Weighted cluster bounds for the Kondo lattice model on the square lattice of coupled ladders at n = 1

Spin-½ electrons move on an infinite two-dimensional lattice with sites A and B in each cell. Each site i also has a localized spin ½, labelled i′. Each cell's bonds, with the far end's cell offset in brackets, are of three types:
  α (in ladders): A–B, with t = 1
  β (in ladders): A–A(0,1), B–B(0,1), with t = 1
  γ (between ladders): B–A(1,0), with t = 0.3
Each site has four bonds.

  H = −Σ_bonds t T_ij + Σ_sites J_K S_i·S_i′,

with T_ij = Σ_σ (c†_iσ c_jσ + h.c.) and S_i the spin at i. Here J_K = 1. There is n = 1 electron per site, and e is the ground-state energy per site. How well do clusters of 2 to 5 sites, and stars, bound e from below?

Bounds are rounded outwards (lower ones down, upper ones up), and levels are rounded down unless marked “about”. Gaps and percentages come from the printed numbers.

Single bonds. Sharing each site's terms equally among its bonds writes H as a sum of two-site operators h.
  α, 1 per cell: h = −T_12 + 0.25(S_1·S_1′ + S_2·S_2′). With N = 0 to 4 electrons the lowest levels are 0, −0.0625 − 0.125√73 ≥ −1.1306, −2.0134, −0.0625 − 0.125√73 ≥ −1.1306 and 0.
  β, 2 per cell: the same h as α.
  γ, 1 per cell: h = −0.3 T_12 + 0.25(S_1·S_1′ + S_2·S_2′). The levels are 0, −0.0625 − 0.025√229 ≥ −0.4409, −0.6599, −0.0625 − 0.025√229 ≥ −0.4409 and 0.
The minima add, so e ≥ [−2.0134 + 2 × (−2.0134) − 0.6599]/2 ≥ −3.3501.

Stars. Give each site its own terms and half of each of its bonds. Its neighbours then enter through a single orbital 2, with hopping ½√(Σt²).
  Σt² = 3 × 1² + 0.3², so h = −√0.7725 T_12 + S_1·S_1′, with lowest levels 0, −0.375 − 0.025√1461 ≥ −1.3306, −1.8298, −0.375 − 0.025√1461 ≥ −1.3306 and 0 for N = 0 to 4.
So e ≥ 2 × (−1.8298)/2 = −1.8298.

Upper bounds come from trial states. Uncorrelated sites, filled at random so as to minimize just the on-site terms, have energy −0.75. A Fermi sea among frozen local spins (hardly any net spin) gives e ≤ −1.4942. Separate strips holding 3/4 of the bonds, in matrix-product states of bond dimension 120, give e ≤ −1.5566. A gap is the distance from a lower bound to −1.5566, relative to the energy −0.75 + 1.5566 = 0.8066 gained over the uncorrelated sites.

Anderson's clusters. Averaging a ground state over the lattice's symmetries keeps its energy and gives equivalent terms equal means. All sites are equivalent. So if a cluster operator h has the same total coefficient, for each type of term, as one cell of H, then 2e = ⟨h⟩, which is at least the lowest level λ of h over all sectors of particle number and Sᶻ. Particle–hole symmetry makes a chemical potential unnecessary. A cluster's means refer to the lowest state of h, or to a mixture if there are several. Several clusters (I, II, …) may share h, and then their λ add. In equal sharing, each of them counts once for every symmetric copy that it has per cell. The table gives the lower bound on e when each total is shared equally, and when the shares are optimized. Sites are named by position, so B10 is site B of cell (1,0).
row | sites | shape | bonds | largest sector | equal weights | optimized | gap | seconds
(a) | A00 B00 A01; B00 B01 A10 | path; path | 1α 1β; 1β 1γ | 56 | −2.6848 | −2.4344 | 109% | 0.3
(b) | A00 B00 B01 A10 | star | 1α 1β 1γ | 346 | −2.6104 | −2.3086 | 93% | 0.3
(c) | A00 B00 A01 B01 A10 | 4-ring, one dangling site | 2α 2β 1γ | 2252 | −2.2356 | −2.1170 | 69% | 4
(d) | B00 A01 B01 B02 A11 | star | 1α 2β 1γ | 2252 | −2.1516 | −1.8298 | 34% | 3
At equal size, optimized (d) beats (c) despite having fewer bonds.

Number the sites as listed, from 1. Row (a) has bonds α 12, β 13 in I and β 12, γ 13 in II. Its optimized weights round to
  h on I = −T_12 − 1.54 T_13 + 1.54 S_1·S_1′.
  h on II = −0.46 T_12 − 0.3 T_13 + 0.46 S_1·S_1′.
With 0, 1, 2, … electrons the lowest levels are about 0.00, −2.50, −3.748, −3.748, −3.748, −2.50, 0.00 on I; 0.00, −0.75, −1.121, −1.121, −1.121, −0.75, 0.00 on II. The proved minima give e ≥ [−3.7479 − 1.1209]/2 = −2.4344.

Row (b) has bonds α 12, β 23, γ 24. Its optimized weights round to
  h = −T_12 − 2 T_23 − 0.3 T_24 + 2 S_2·S_2′.
The levels are about 0.00, −3.13, −4.617, −4.617, −4.617, −4.617, −4.617, −3.13, 0.00. The proved minimum gives e ≥ −4.6171/2 ≥ −2.3086.

Row (d) has bonds α 23, β 13 34, γ 35. In its certificate, h is the sum over rows of the coefficient times the average of the operators.
operators | equal share | mean at equal shares (uncertified) | optimized coefficient, rounded
S_i·S_i′, total 2:
  S_1·S_1′, S_4·S_4′ | 2/5 | −0.43 | 0
  S_2·S_2′ | 1/5 | −0.43 | 0
  S_3·S_3′ | 1/5 | −0.05 | 2
  S_5·S_5′ | 1/5 | −0.73 | 0
The terms that leave no choice add −T_23 − 2(T_13 + T_34)/2 − 0.3 T_35.
The levels are about 0.00, −2.66, −3.660, −3.660, −3.660, −3.660, −3.660, −3.660, −3.660, −2.66, 0.00. The proved minimum gives e ≥ −3.6596/2 = −1.8298. Equal weights let ⟨S_3·S_3′⟩ exceed ⟨S_5·S_5′⟩ by 0.68, and the optimum brings both to about −0.17.

Reweighting (d) gains 0.3218, or 54% of its gap at equal weights.

The gap 0.2732 of (d) splits among the terms of H by the difference of their uncertified means:
term | coefficient per site | mean in the bound | in the best trial state | part of the gap
T_ij on α bonds | −0.5 | 1.07744 | 0.69718 | 0.190
T_ij on β bonds | −1 | 1.07744 | 0.93044 | 0.147
T_ij on γ bonds | −0.15 | 0.32322 | 0.00000 | 0.048
S_i·S_i′ | 1 | −0.16511 | −0.27757 | −0.112

Result: −1.8298 ≤ e ≤ −1.5566, a gap of 34%. The lower bound comes from the stars, as worked above. The best mean-field energy found, −1.4942, is too high by 0.0624 to 0.3356.